Lowest subband of a wire of L-shaped section with 250 meV barriers

In this cross-section the outer rectangles reach to infinity. The inner columns are 5 and 4 nm wide, and the inner rows, from the top, 4 and 6 nm high.

  1    2    3    4
  5   [6]   7    8
  9  [10] [11]  12
 13   14   15   16

Brackets mark the well material, with V = 0 and effective mass m = 0.067. Elsewhere V = 250 meV and m = 0.092. Bound the lowest level E of −∇·c∇ + V in the plane, where c = (38.1/m) meV·nm². Then bound the probabilities of some well-occupied rectangles.

Bounds, including those on probabilities, are rounded outwards (lower ones down, upper ones up). Gaps and the probabilities' ranges come from the printed bounds.

In meV and nm, c = 568.7 in the well and 414.1 outside. Motion along any one column or row costs at least that line's one-dimensional lowest level ε.

line | well widths | ε ≥
column 1, 5, 9, 13 | no well | 250
column 2, 6, 10, 14 | 10 nm | 30.5
column 3, 7, 11, 15 | 6 nm | 61
column 4, 8, 12, 16 | no well | 250
row 1, 2, 3, 4 | no well | 250
row 5, 6, 7, 8 | 5 nm | 75.8
row 9, 10, 11, 12 | 9 nm | 35.5
row 13, 14, 15, 16 | no well | 250

With ε as the potential along the other axis, and the smaller c throughout, the adiabatic bound is E ≥ 70.3 by columns and 70.9 by rows. Hard walls around a 9×6 nm rectangle give E ≤ 568.7×13π²/324 ≤ 225.3, already a bound state.

Hersch's method gives each shared border its own number p, and adds p∫ψ² over that border to the energy on one side and −p∫ψ² on the other, which changes nothing in total. Each rectangle then separates into intervals with these Robin coefficients at their ends (c∂ψ/∂n + pψ = 0), and E is at least the lowest rectangle's level. The table gives each interval's two coefficients and its ground state, with rounded constants and coordinates measured within the rectangle, and adds up the exact levels, each rounded down.

rectangle | x ends: ground state | y ends: ground state | level ≥
1 | (open, −180): exp(0.435x) | (−195, open): exp(−0.471y) | 250 − 78.3 − 91.9 = 79.8
2 | (180, 195): cos(0.360x − 0.88) | (−300, open): exp(−0.724y) | 250 + 53.5 − 217.4 = 86.1
3 | (−195, 180): cosh(0.472(4−x) + 1.6) | (−180, open): exp(−0.435y) | 250 − 92.2 − 78.3 = 79.5
4 | (−180, open): exp(−0.435x) | (−195, open): exp(−0.471y) | 250 − 78.3 − 91.9 = 79.8
5 | (open, −280): exp(0.676x) | (−25, 195): sin(0.217(4−y) + 0.43) | 250 − 189.4 + 19.4 = 80.0
6 | (280, 175): cos(0.340x − 0.97) | (−70, 300): sin(0.153(4−y) + 0.28) | 65.8 + 13.2 = 79.0
7 | (−175, 180): sinh(0.422(4−x) + 2.1) | (−200, 180): cosh(0.484(4−y) + 1.5) | 250 − 73.9 − 97.1 = 79.0
8 | (−180, open): exp(−0.435x) | (−195, 195): exp(−0.471y) | 250 − 78.3 − 91.9 = 79.8
9 | (open, −280): exp(0.676x) | (190, 25): sin(0.228y + 0.46) | 250 − 189.4 + 21.5 = 82.1
10 | (280, 45): sin(0.271x + 0.50) | (280, 70): sin(0.256y + 0.48) | 41.6 + 37.3 = 78.9
11 | (−45, 295): sin(0.207(4−x) + 0.38) | (285, 200): sin(0.311y + 0.55) | 24.2 + 54.8 = 79.0
12 | (−295, open): exp(−0.712x) | (185, 195): cos(0.320y − 0.95) | 250 − 210.2 + 42.4 = 82.2
13 | (open, −185): exp(0.447x) | (open, −190): exp(0.459y) | 250 − 82.7 − 87.2 = 80.1
14 | (185, 5): sin(0.230x + 0.47) | (open, −280): exp(0.676y) | 250 + 21.8 − 189.4 = 82.4
15 | (−5, 190): sin(0.254(4−x) + 0.51) | (open, −285): exp(0.688y) | 250 + 26.7 − 196.2 = 80.5
16 | (−190, open): exp(−0.459x) | (open, −185): exp(0.447y) | 250 − 87.2 − 82.7 = 80.1

Hence E ≥ 78.9, set by rectangle 10. Subdividing tightens this. Each row below uses the optimal p on its grid for the lower bound, and Rayleigh–Ritz with piecewise biquadratic functions for the upper one. Those end in exponential tails.

parts per inner side | per open side | numbers p | lower | upper | gap/upper | time
1 | 1 | 24 | 79.30 | 80.58 | 1.6% | 9 ms
2 | 2 | 112 | 79.85 | 80.32 | 0.59% | 20 ms
4 | 4 | 480 | 80.10 | 80.24 | 0.17% | 60 ms
8 | 8 | 1984 | 80.181 | 80.214 | 0.041% | 0.2 s
16 | 17 | 8580 | 80.2025 | 80.2102 | 0.0096% | 1.2 s

Against 80.2102, the adiabatic 70.9 is 12% too low, Hersch's 78.9 is 1.6% too low, and the hard-wall value is 2.81 times as high.

Add a potential ±v where the ground state has probability P. As a trial state it gives E(±v) ≤ E ± vP, so with E ≤ 80.2102, Hersch's lower bounds on E(+v) and E(−v) confine P.

place | v | E(+v) ≥ | E(−v) ≥ | proved range of P | best trial state
10 | 2 | 81.1192 | 79.2350 | 45.4% to 48.8% | 47.1%
11 | 2 | 80.6880 | 79.6654 | 23.8% to 27.3% | 25.5%
6 | 5 | 80.9654 | 79.3538 | 15.1% to 17.2% | 16.1%
7 | 5 | 80.3317 | 80.0283 | 2.4% to 3.7% | 3.0%
the barrier | 5 | 80.7372 | 79.6146 | 10.5% to 12.0% | 11.2%